Quantum bond vibrations in an acyclic C₁₄H₁₆ skeleton

In a Su–Schrieffer–Heeger model without Coulomb terms, 14 π electrons in all, each of spin ½, move on 14 carbon atoms, bonded along 1–2–3–4–5–6–7–8–9–10–11, 5–14, 6–12–13. The one-electron matrix h has −t on each of the 13 bonds, and each t is the coordinate of its own untruncated oscillator, with the potential (t − 1)²/κ and the quantum ω. In units of an unstrained bond's hopping, κ = 1 and ω = 0.2. Enclose the ground energy E, counted from the free oscillators' zero-point energy.

Bounds are rounded outwards (lower ones down, upper ones up), and both terms of a bond's energy are rounded so as to lower it. The tables' gaps come from the printed numbers.

At t = 1, det(x + h) = (x − 1)(x + 1)(x¹² − 12x¹⁰ + 52x⁸ − 99x⁶ + 78x⁴ − 18x² + 1). The occupied Hückel levels are −2.174, −1.757, −1.576, −1.173, −1.000, −0.496, −0.285, which before rounding give −16.923. A Lewis structure that doubles 1–2, 3–4, 5–14, 6–7, 8–9, 10–11, 12–13, at t = 2, gives E ≤ −7·3 = −21.

At any geometry the electrons' energy is at least −tr|X|, with X = h − μ, and tr|X| ≤ tr(A + XA⁻¹X)/2 for every matrix A > 0. That is quadratic in the t's, so H lies above a set of softened harmonic oscillators. For μ = 0 and a diagonal A, each atom adds −A/2. A bond gains −ct², with c the mean of 1/A on its two atoms, and its ground energy is −c/(1 − κc) + (ω/2)(√(1 − κc) − 1).
A = 2.4, as in McClelland's bound, gives E ≥ −14·1.2 − 13(0.7143 + 0.0237) = −26.394. Better, take A = 1.9 on the four atoms with one bond, 2.5 on the eight atoms with two bonds and 2.8 on the two atoms with three bonds:
three bonds of type 1–2: c = 44/95, 1 − κc = 51/95, energy −0.8628 − 0.0268
one bond of type 1–3: c = 235/532, 1 − κc = 297/532, energy −0.7913 − 0.0253
five bonds of type 2–2: c = 2/5, 1 − κc = 3/5, energy −0.6667 − 0.0226
three bonds of type 2–3: c = 53/140, 1 − κc = 87/140, energy −0.6092 − 0.0212
one bond of type 3–3: c = 5/14, 1 − κc = 9/14, energy −0.5556 − 0.0199
So E ≥ −(4·1.9 + 8·2.5 + 2·2.8)/2 − 3·0.8896 − 1·0.8166 − 5·0.6893 − 3·0.6304 − 1·0.5755 = −25.9986.

From above, relaxing the bonds to t = 1 + κp, with p the bond order, moves the levels to −3.38, −2.88, −2.61, −2.08, −1.80, −1.17, −0.78, at an elastic cost of 6.336. From the unrounded levels, that determinant gives E ≤ −23.054, and mixing in states with one phonon and one electron–hole pair gives E ≤ −23.135 (30 ms). The unrounded levels' HOMO–LUMO gap goes from 0.571 to 1.567. The tables give upper minus lower bound relative to the upper bound's gain over Hückel, here 6.212. The choice A = |X|, with μ at the Fermi level, makes the inequality exact at one geometry. At the relaxed one its diagonal is 1.81, 2.28, 2.15, 2.12, 2.52, 2.36, 2.07, 2.17, 2.08, 2.29, 1.79, 2.27, 1.82, 1.66. The first two rows are worked above, and each later bound is a separate certificate with a full matrix A.
A | E ≥ | gap
a number | −26.394 | 52%
by number of bonds | −25.9986 | 46%
|X| with every t ≈ 1.64 | no bound: the oscillators are unstable | undefined
|X| at the relaxed geometry | −23.529 | 6.3%
optimized (8 ms) | −23.518 | 6.2%

At the relaxed geometry the comparison potential touches the true one and is convex, so for classical nuclei that geometry is the global minimum (to 10⁻⁶ in energy). The optimized A leaves frequencies of 0.46, 0.52, 0.54, 0.57, 0.57, 0.62, 0.65, 0.70, 0.73, 0.76, 0.77, 0.78, 0.80 times ω. Against the determinant it loses 0.464, 2.1% of that in the potential's minimum and 97.9% in zero-point energy, while the phonon admixture gains 0.081. Uncertified:
bonds | Hückel p | relaxed t | mean t in the lower bound
1–2 | 0.87 | 1.94 | 1.92
2–3 | 0.48 | 1.35 | 1.36
3–4 | 0.80 | 1.89 | 1.86
4–5 | 0.44 | 1.33 | 1.34
5–6 | 0.40 | 1.32 | 1.33
5–14 | 0.79 | 1.88 | 1.85
6–7 | 0.69 | 1.82 | 1.76
6–12 | 0.45 | 1.34 | 1.36
7–8 | 0.55 | 1.41 | 1.45
8–9 | 0.74 | 1.85 | 1.80
9–10 | 0.50 | 1.36 | 1.39
10–11 | 0.86 | 1.93 | 1.90
12–13 | 0.88 | 1.94 | 1.91

one change | range of relaxed t | E ≥, relaxed A | E ≥, optimized A | E ≤ | gap
ω = 0.03 | as above | −23.126 | −23.126 | −23.067 | 0.96%
ω = 0.3 | as above | −23.765 | −23.743 | −23.171 | 9.2%
ω = 0.5 | as above | −24.238 | −24.179 | −23.237 | 15%
ω = 1 | as above | −25.421 | −25.207 | −23.374 | 28%
κ = 0.1 | 1.04 to 1.09 | −17.590 | −17.589 | −17.530 | 9.7%
κ = 0.2 | 1.08 to 1.18 | −18.254 | −18.251 | −18.140 | 9.1%
κ = 0.3 | 1.11 to 1.27 | −18.915 | −18.911 | −18.753 | 8.6%
κ = 1.2 | 1.36 to 2.13 | −24.852 | −24.842 | −24.416 | 5.7%
κ = 1.5 | 1.42 to 2.43 | −26.846 | −26.836 | −26.359 | 5.1%